The vorticity at which a superconducting ring nucleates in a non-uniform field

The linearized Ginzburg–Landau operator H = (−i∇ − A)² acts on the continuum ring 2/3 < r < 1, with ∂ψ/∂r = 0 at r = 2/3 and ∂ψ/∂r = 0 at r = 1. The field is B = 12r², in the hole too, so A_φ = 3r³. Which angular factor e^(imφ) has the lowest level E, and what is E?

Bounds are rounded outwards (lower ones down, upper ones up). Gaps come from the printed numbers.

The enclosed flux is Φ = 3r⁴ quanta, and sector m has the potential (m − Φ)²/r². Since 16/27 ≤ Φ ≤ 3, any m < 0 or m > 3 has a higher potential everywhere than the nearer of those two, and can't be lowest. Put r = 2/3 + (1/3)x and call the radial function f(x). For f > 0 obeying the boundary conditions, a sector's lowest level lies within the range of Hf/f (Barta). When its numerator and denominator are expanded in x^j(1 − x)^(n − j), with n the larger degree, Hf/f is a weighted mean of the ratios of their coefficients. Numerical solutions suggest separating the sectors at 1.03.

m = 1: Hf = [−(2916 + 2916x + 729x²)f″ − (1458 + 729x)f′ + (121 − 704x + 496x² + 1360x³ + 1066x⁴ + 448x⁵ + 112x⁶ + 16x⁷ + x⁸)f]/(324 + 324x + 81x²), with f′(1) = 0 and f′(0) = 0.
  f = 197 − 7x² − 8x³ + 8x⁴ + x⁶, f′ = −14x − 24x² + 32x³ + 6x⁵,
  Hf/f = (64661 + 62516x + 12301x² − 2224x³ + 32338x⁴ − 27092x⁵ − 18433x⁶ + 1664x⁷ + 4853x⁸ + 3936x⁹ + 1827x¹⁰ + 568x¹¹ + 120x¹² + 16x¹³ + x¹⁴)/(63828 + 63828x + 13689x² − 4860x³ − 567x⁴ + 1944x⁵ + 972x⁶ + 324x⁷ + 81x⁸).
The ratios are 64661/63828 ≈ 1.01, 967770/957420 ≈ 1.01, 6709160/6651801 ≈ 1.01, 28558240/28371384 ≈ 1.01, 83424977/82996083 ≈ 1.01, 177030450/176161230 ≈ 1.00, 281550059/279789228 ≈ 1.01, 340961928/337834476 ≈ 1.01, 315808704/311681439 ≈ 1.01, 222395652/218690442 ≈ 1.02, 117019296/114907572 ≈ 1.02, 44530560/43860528 ≈ 1.02, 11573604/11502810 ≈ 1.01, 1842912/1856520 ≈ 0.99, 137052/139239 ≈ 0.98, all below 1.03.

m = 0: Hf = [−(1458 + 729x)f″ − 729f′ + (128 + 448x + 672x² + 560x³ + 280x⁴ + 84x⁵ + 14x⁶ + x⁷)f]/(162 + 81x).
  f = 9 − 3x² + 2x³, f′ = −6x + 6x²,
  Hf/f = (9900 − 4716x − 7458x² + 3952x³ + 1400x⁴ + 420x⁵ + 406x⁶ + 317x⁷ + 126x⁸ + 25x⁹ + 2x¹⁰)/(1458 + 729x − 486x² + 81x³ + 162x⁴).
The ratios are 9900/1458 ≈ 6.79, 94284/15309 ≈ 6.16, 395598/71685 ≈ 5.52, 962512/197397 ≈ 4.88, 1503096/354537 ≈ 4.24, 1574748/434727 ≈ 3.62, 1124550/369279 ≈ 3.05, 546669/215055 ≈ 2.54, 178605/82377 ≈ 2.17, 37908/18792 ≈ 2.02, 4374/1944 ≈ 2.25, all above 1.03.

m = 2: Hf = [−(2916 + 2916x + 729x²)f″ − (1458 + 729x)f′ + (1444 − 2432x − 800x² + 928x³ + 1012x⁴ + 448x⁵ + 112x⁶ + 16x⁷ + x⁸)f]/(324 + 324x + 81x²).
  f = 181 + 34x² − 44x³ + 17x⁴ − 2x⁵ + x⁶, f′ = 68x − 132x² + 68x³ − 10x⁴ + 6x⁵,
  Hf/f = (63076 + 32200x + 172568x² − 266940x³ + 132980x⁴ + 43830x⁵ − 19688x⁶ − 11456x⁷ − 1175x⁸ + 2136x⁹ + 1350x¹⁰ + 452x¹¹ + 97x¹² + 14x¹³ + x¹⁴)/(58644 + 58644x + 25677x² − 3240x³ − 5994x⁴ + 1296x⁵ + 1053x⁶ + 162x⁷ + 81x⁸).
The ratios are 63076/58644 ≈ 1.076, 915264/879660 ≈ 1.040, 6331084/6124653 ≈ 1.034, 27275140/26225532 ≈ 1.040, 80934404/77127876 ≈ 1.049, 173958042/164747844 ≈ 1.056, 278593570/263501262 ≈ 1.057, 337682208/320502258 ≈ 1.054, 311773869/297850527 ≈ 1.047, 218752650/210435084 ≈ 1.040, 115156701/111259170 ≈ 1.035, 44228268/42688782 ≈ 1.036, 11742732/11238345 ≈ 1.045, 1933308/1817640 ≈ 1.064, 149445/136323 ≈ 1.096, all above 1.03.

m = 3: Hf = [−(2916 + 2916x + 729x²)f″ − (1458 + 729x)f′ + (4225 − 4160x − 2096x² + 496x³ + 958x⁴ + 448x⁵ + 112x⁶ + 16x⁷ + x⁸)f]/(324 + 324x + 81x²).
  f = 5 + 3x² − 2x³, f′ = 6x − 6x²,
  Hf/f = (3629 − 12052x + 37187x² − 5328x³ + 6822x⁴ + 7920x⁵ + 2442x⁶ − 492x⁷ − 555x⁸ − 176x⁹ − 29x¹⁰ − 2x¹¹)/(1620 + 1620x + 1377x² + 324x³ − 405x⁴ − 162x⁵).
The ratios are 3629/1620 ≈ 2.24, 27867/19440 ≈ 1.43, 116262/106677 ≈ 1.09, 385800/352917 ≈ 1.09, 1054260/780759 ≈ 1.35, 2175876/1210383 ≈ 1.80, 3219912/1338849 ≈ 2.40, 3348540/1054377 ≈ 3.18, 2396952/578097 ≈ 4.15, 1128492/209709 ≈ 5.38, 314928/45198 ≈ 6.97, 39366/4374 ≈ 9.00, all above 1.03.

So the ground state has m = 1. Polynomials fitted to flatten Hf/f about the numerical energies, checked exactly, for it and for m = 2, which lies about 0.0447 higher:
degree | E ≥ | E ≤ | m = 2 level ≥ | ≤ | E's gap/splitting | seconds
3 | 0.4 | 2.3 | 0.2 | 2.8 | 43 | 0.01
4 | 0.92 | 1.10 | 1.005 | 1.106 | 4.0 | 0.01
6 | 1.0056 | 1.0086 | 1.0483 | 1.0554 | 0.067 | 0.02
8 | 1.007009 | 1.007107 | 1.051748 | 1.051810 | 0.0022 | 0.03
11 | 1.00705732 | 1.00705746 | 1.05177864 | 1.05177899 | 3.1e-6 | 0.05

The candidate sectors' lowest levels are about 3.834 (m = 0), 1.0071 (m = 1), 1.0518 (m = 2) and 3.882 (m = 3). The commutator bound H ≥ B would claim 16/3, which is false here: it omits a boundary term.

The lowest sector as B is scaled:
factor | m | lower | upper
0.3 | 0 | 0.3498 | 0.3499
0.55 | 1 | 0.2532 | 0.2533
0.85 | 1 | 0.5852 | 0.5853
1 | 1 | 1.0070 | 1.0071
1.1 | 2 | 1.0073 | 1.0074
So E is lower at factor 0.55 than at 0.3, although the field is stronger.